Is there a complete gap above band 6 of a square lattice with plane group p4gm?

An atom in the infinite continuum has H = −∇² + V with

V = 2.5 (sin 2x sin y − sin x sin 2y).

Lengths are in units of a/2π and energies of (2πħ/a)²/2m, for a square of side a. Reciprocal vectors G = (h, j) have integer entries, and |G|² = h² + j². Bound Δ = min E₇(k) − max E₆(k), over the whole Brillouin zone of the primitive cell.

Bounds are rounded outwards (lower ones down, upper ones up), and squared distances are rounded up. Percentages and bounds on Δ come from the printed numbers, unless marked “before rounding” or “by slope”.

Term by term V ≥ −(2.5×2) = −5, and subdividing the cell proves V ≥ v = −3.85.

Symmetry and time reversal leave 1/8 of the zone, a triangle with corners Γ = (0, 0), X = (1/2, 0) and M = (1/2, 1/2), where |k|² ≤ 1/2. Plane waves up to a cutoff give upper bounds. On the rest H(k) ≥ d(G) = (|G| − |k|max)² − 3.85. If every d exceeds 2.4, subtracting Σ V|G⟩⟨G|V/(d − 2.4) over them (Schur) gives a lower matrix, whose levels below 2.4 are lower bounds at every k. Where a coarse search puts the edges, the two matrices give:

G² up to | waves | least d | E₆ at Γ | E₇ at (1/5, 0)
2 | 9 | (√4 − 0.707)² − 3.85 ≈ −2.2 | ≤ 2.001, no lower bound | ≤ 2.516, no lower bound
5 | 21 | (√8 − 0.707)² − 3.85 ≈ 0.7 | ≤ 1.828, no lower bound | ≤ 2.203, no lower bound
13 | 45 | (√16 − 0.707)² − 3.85 ≈ 7.0 | [1.742, 1.762] | [1.992, 2.020]
29 | 97 | (√32 − 0.707)² − 3.85 ≈ 20.7 | [1.75456, 1.75495] | [2.00911, 2.00935]
53 | 177 | (√58 − 0.707)² − 3.85 ≈ 43.9 | [1.754714, 1.754716] | [2.009194, 2.009196]

With 177 waves, the symmetry points and corners show that Δ ≤ 2.02 − 1.754 = 0.266:

k | levels for V = 0 | lower bands, roughly | E₆ | E₇
Γ | 0, 1 (×4), 2 (×4) | −0.64, −0.18, −0.10, −0.10, 0.91 | [1.754, 1.755] | [2.019, 2.020]
X | 1/4 (×2), 5/4 (×4), 9/4 (×2) | −0.47, −0.47, −0.07, −0.07, 1.24 | [1.236, 1.237] | [2.273, 2.274]
M | 1/2 (×4), 5/2 (×8) | −0.38, −0.38, −0.22, −0.22, 1.44 | [1.441, 1.442] | [2.263, 2.264]

In between, use that H(k) − |k|² is affine in k. Cut the domain into six cells and freeze the six lowest states of each centre. Their top Ritz value is at least E₆ and convex in k, so the corners prove E₆ ≤ 1.789:

corners | top Ritz value there
Γ, (1/8, 0), (1/16, 1/16) | 1.789, 1.671, 1.707
(1/16, 1/16), (1/8, 0), (1/8, 1/8) | 1.700, 1.677, 1.606
(1/8, 0), (1/4, 0), (1/8, 1/8) | 1.658, 1.514, 1.638
(1/8, 1/8), (1/4, 0), (1/4, 1/4) | 1.607, 1.557, 1.484
(1/4, 0), X, (1/4, 1/4) | 1.511, 1.292, 1.567
(1/4, 1/4), X, M | 1.518, 1.354, 1.632

For E₇, cut the domain afresh, and in each cell add to the lower matrix a large multiple of the projector on the centre's six lowest states. That has rank six, so the least eigenvalue μ is still at most E₇. For any point c, μ − |k − c|² is concave in k, so its least value at the corners bounds the whole cell. With rounded entries this gives E₇ ≥ 1.964:

corners | μ there | c | squared distance to c | least difference
Γ, (1/8, 0), (1/8, 1/8) | 1.964, 1.990, 2.034 | Γ | 0, 0.016, 0.032 | 1.964
(1/8, 0), (1/4, 0), (1/8, 1/8) | 1.999, 1.996, 2.000 | (0.2, 0.05) | 0.009, 0.005, 0.012 | 1.988
(1/8, 1/8), (1/4, 0), (1/4, 1/8) | 2.009, 1.989, 2.053 | (0.23, 0.02) | 0.023, 0.001, 0.012 | 1.986
(1/8, 1/8), (1/4, 1/8), (1/4, 1/4) | 2.039, 2.041, 2.113 | (0.18, 0.12) | 0.004, 0.005, 0.022 | 2.035
(1/4, 0), X, (1/4, 1/4) | 1.998, 2.190, 2.008 | (0.25, 0.1) | 0.010, 0.073, 0.023 | 1.985
(1/4, 1/4), X, M | 2.052, 2.156, 2.088 | (0.36, 0.32) | 0.017, 0.122, 0.052 | 2.034

Conversely, E₆ ≥ 1.75471474 at Γ and E₇ ≤ 2.00684132 at about (0.162, 0), found by the bisection below, so Δ ≤ 0.25212658. The slack is the distance to that, as a share of its size. Now bisect the worst cell repeatedly, each half keeping its parent's bound if that is better. Here the corner values and distances aren't rounded. For comparison, the last column uses only that √(E + 3.85) has slope at most 1 in k, with at least as many cells.

cells | max E₆ ≤ | min E₇ ≥ | Δ ≥ | slack | time | Δ ≥, by slope
1 + 1 | 1.911 | 1.788 | −0.123 | 149% | 34 ms | −2.835
6 + 6 | 1.789 | 1.964 | 0.175 | 31% | 0.3 s | −0.996
24 + 24 | 1.7548 | 2.0044 | 0.2496 | 1.0% | 1.2 s | −0.220
24 + 100 | 1.75471522 | 2.00684084 | 0.25212562 | 0.00038% | 4.0 s | 0.098

So 0.25212562 ≤ Δ ≤ 0.25212658, and the gap is complete. Before rounding, the cutoff's uncertainty in the two levels behind the upper bound makes up 46% of this interval. Discarding the cells whose bounds rule them out puts the maximum within 0.00035 of Γ and the minimum within 0.002 of (0.162, 0), up to symmetry, so the gap is indirect. The symmetry points and corners alone overestimate Δ by at least 2.019 − 1.755 − 0.2522 = 0.0118.

The same proof at other depths gives:

V scaled by | max E₆ | min E₇ | Δ
0.25 | [2.186, 2.187] | [1.764, 1.765] | [−0.423, −0.421]
0.5 | [1.923, 1.924] | [1.914, 1.916] | [−0.010, −0.007]
0.75 | [1.844, 1.845] | [1.998, 1.999] | [0.153, 0.155]
1 | [1.75471474, 1.75471522] | [2.00684084, 2.00684132] | [0.25212562, 0.25212658]

The gap opens between 0.5 and 0.75 times this depth.